22 free fermions in a floor plan of eight rectangles

A B ·
C D E
F G H

The lettered columns are 2, 2 and 2 wide, and the rows, from the top, 3, 2 and 1 high. Spinless fermions fill the lowest 22 levels λₙ of the continuum −∇² in their union, which has hard walls. Bound each level and the total energy. Is Weyl's two-term formula a bound?

Bounds are rounded outwards (lower ones down, upper ones up). Gaps and percentages come from the printed numbers.

With area 30, the Li–Yau bound on the sum is 2π×22²/30 ≥ 101.3. Cutting the region into rectangles, and freeing each side that isn't entirely wall, lowers every level. A rectangle's levels are π² times the sum of (half-waves/length)² along x and y:

piece | size | hard on | levels/π²
ABCDFG | 4×6 | left, bottom, top | (1/8)² + (1/6)² = 25/576; (1/8)² + (1/3)² = 73/576; (3/8)² + (1/6)² = 97/576; (3/8)² + (1/3)² = 145/576; (1/8)² + (1/2)² = 17/64; (3/8)² + (1/2)² = 25/64; (5/8)² + (1/6)² = 241/576; (1/8)² + (2/3)² = 265/576; (5/8)² + (1/3)² = 289/576; (3/8)² + (2/3)² = 337/576; (5/8)² + (1/2)² = 41/64; (1/8)² + (5/6)² = 409/576; (7/8)² + (1/6)² = 457/576; (3/8)² + (5/6)² = 481/576; (5/8)² + (2/3)² = 481/576; (7/8)² + (1/3)² = 505/576; (1/8)² + 1 = 65/64; (7/8)² + (1/2)² = 65/64; too high: (5/8)² + (5/6)² = 625/576
EH | 2×3 | right, bottom, top | (1/4)² + (1/3)² = 25/144; (1/4)² + (2/3)² = 73/144; (3/4)² + (1/3)² = 97/144; (3/4)² + (2/3)² = 145/144; too high: (1/4)² + 1 = 17/16

Hard partitions raise every level:

piece | size | levels/π²
ABCDFG | 4×6 | (1/4)² + (1/6)² = 13/144; (1/4)² + (1/3)² = 25/144; (1/2)² + (1/6)² = 5/18; (1/4)² + (1/2)² = 5/16; (1/2)² + (1/3)² = 13/36; (1/2)² + (1/2)² = 1/2; (1/4)² + (2/3)² = 73/144; (3/4)² + (1/6)² = 85/144; (3/4)² + (1/3)² = 97/144; (1/2)² + (2/3)² = 25/36; (1/4)² + (5/6)² = 109/144; (3/4)² + (1/2)² = 13/16; (1/2)² + (5/6)² = 17/18; (3/4)² + (2/3)² = 145/144; 1 + (1/6)² = 37/36; (1/4)² + 1 = 17/16; 1 + (1/3)² = 10/9; (1/2)² + 1 = 5/4; 1 + (1/2)² = 5/4; too high: (3/4)² + (5/6)² = 181/144
EH | 2×3 | (1/2)² + (1/3)² = 13/36; (1/2)² + (2/3)² = 25/36; 1 + (1/3)² = 10/9; (1/2)² + 1 = 5/4; too high: 1 + (2/3)² = 13/9

Crouzeix–Raviart levels μₙ on triangles of diameter at most h give 1/λₙ ≤ 1/μₙ + (0.1893h)² (Liu). This proves λ₂₆ ≥ 13.6, which lets the Lehmann–Goerisch method turn 25 piecewise polynomial Ritz functions into lower bounds. Level by level, there are four lower bounds and two upper ones:

n | ≥ cut | ≥ enclosing 6×6 box | ≥ Liu | ≥ Lehmann | ≤ Ritz | ≤ partitioned
1 | 0.42 | 0.54 | 0.79 | 0.79609 | 0.79610 | 0.90
2 | 1.25 | 1.37 | 1.49 | 1.50071 | 1.50072 | 1.72
3 | 1.66 | 1.37 | 2.01 | 2.02104 | 2.02106 | 2.75
4 | 1.71 | 2.19 | 2.81 | 2.83190 | 2.83191 | 3.09
5 | 2.48 | 2.74 | 3.05 | 3.06831 | 3.06832 | 3.57
6 | 2.62 | 2.74 | 3.54 | 3.56402 | 3.56403 | 3.57
7 | 3.85 | 3.56 | 4.47 | 4.50666 | 4.50667 | 4.94
8 | 4.12 | 3.56 | 4.89 | 4.93554 | 4.93555 | 5.01
9 | 4.54 | 4.66 | 5.11 | 5.15888 | 5.15889 | 5.83
10 | 4.95 | 4.66 | 5.62 | 5.67233 | 5.67234 | 6.65
11 | 5.00 | 4.93 | 6.17 | 6.23453 | 6.23455 | 6.86
12 | 5.77 | 5.48 | 6.78 | 6.85388 | 6.85391 | 6.86
13 | 6.32 | 5.48 | 7.33 | 7.42251 | 7.42254 | 7.48
14 | 6.64 | 6.85 | 7.40 | 7.48826 | 7.48830 | 8.02
15 | 7.00 | 6.85 | 7.91 | 8.01681 | 8.01690 | 9.33
16 | 7.83 | 7.12 | 8.80 | 8.92280 | 8.92296 | 9.94
17 | 8.24 | 7.12 | 9.20 | 9.33534 | 9.33551 | 10.15
18 | 8.24 | 7.95 | 9.92 | 10.09300 | 10.09331 | 10.49
19 | 8.65 | 7.95 | 10.20 | 10.37391 | 10.37417 | 10.97
20 | 9.93 | 8.77 | 10.70 | 10.87211 | 10.87295 | 10.97
21 | 10.02 | 9.32 | 10.77 | 10.96566 | 10.96638 | 12.34
22 | 10.02 | 9.32 | 10.80 | 10.98645 | 10.98709 | 12.34

Below, bracketing sums the cut and partitioned columns, and the finer Liu row and the last row sum theirs. The other rows are separate runs. Rows with a polynomial degree use Lehmann–Goerisch and Ritz, on meshes that are plain or graded towards the re-entrant corners. Liu's totals are compared with the last upper bound.

method | size | total ≥ | total ≤ | gap/upper | time
bracketing | 2 and 2 pieces | 121 | 154 | 21% | –
Liu, h = 0.71 | 514 edges | 118.4 | – | 16% | 0.1 s
Liu, h = 0.18 | 8536 edges | 139.7 | – | 1.4% | 1.5 s
degree 2 | 155 functions | no bound, as Ritz value 25 is 14.01 | 147.9 | – | 10 ms
degree 3 | 367 functions | 139.9 | 142.3 | 1.7% | 40 ms
degree 3, graded | 469 functions | 140.2 | 142.2 | 1.4% | 40 ms
degree 5, graded | 1641 functions | 141.6207 | 141.6242 | 0.0025% | 0.1 s

With perimeter 24, Weyl's (30λ − 24√λ)/(4π) = n − 1/2 gives 1.02, 1.66, 2.25, 2.81, 3.35, 3.88, 4.40, 4.92, 5.42, 5.93, 6.43, 6.92, 7.41, 7.90, 8.39, 8.88, 9.36, 9.84, 10.3, 10.8, 11.3, 11.7. It is over 0.6% too high for n = 1, 2, 3, 5, 6, 9, 10, 11, 12, 14, 15, 21 and 22 and over 0.6% too low for n = 4, 7, 18, 19 and 20, so it bounds the levels from neither side. Its total is 145.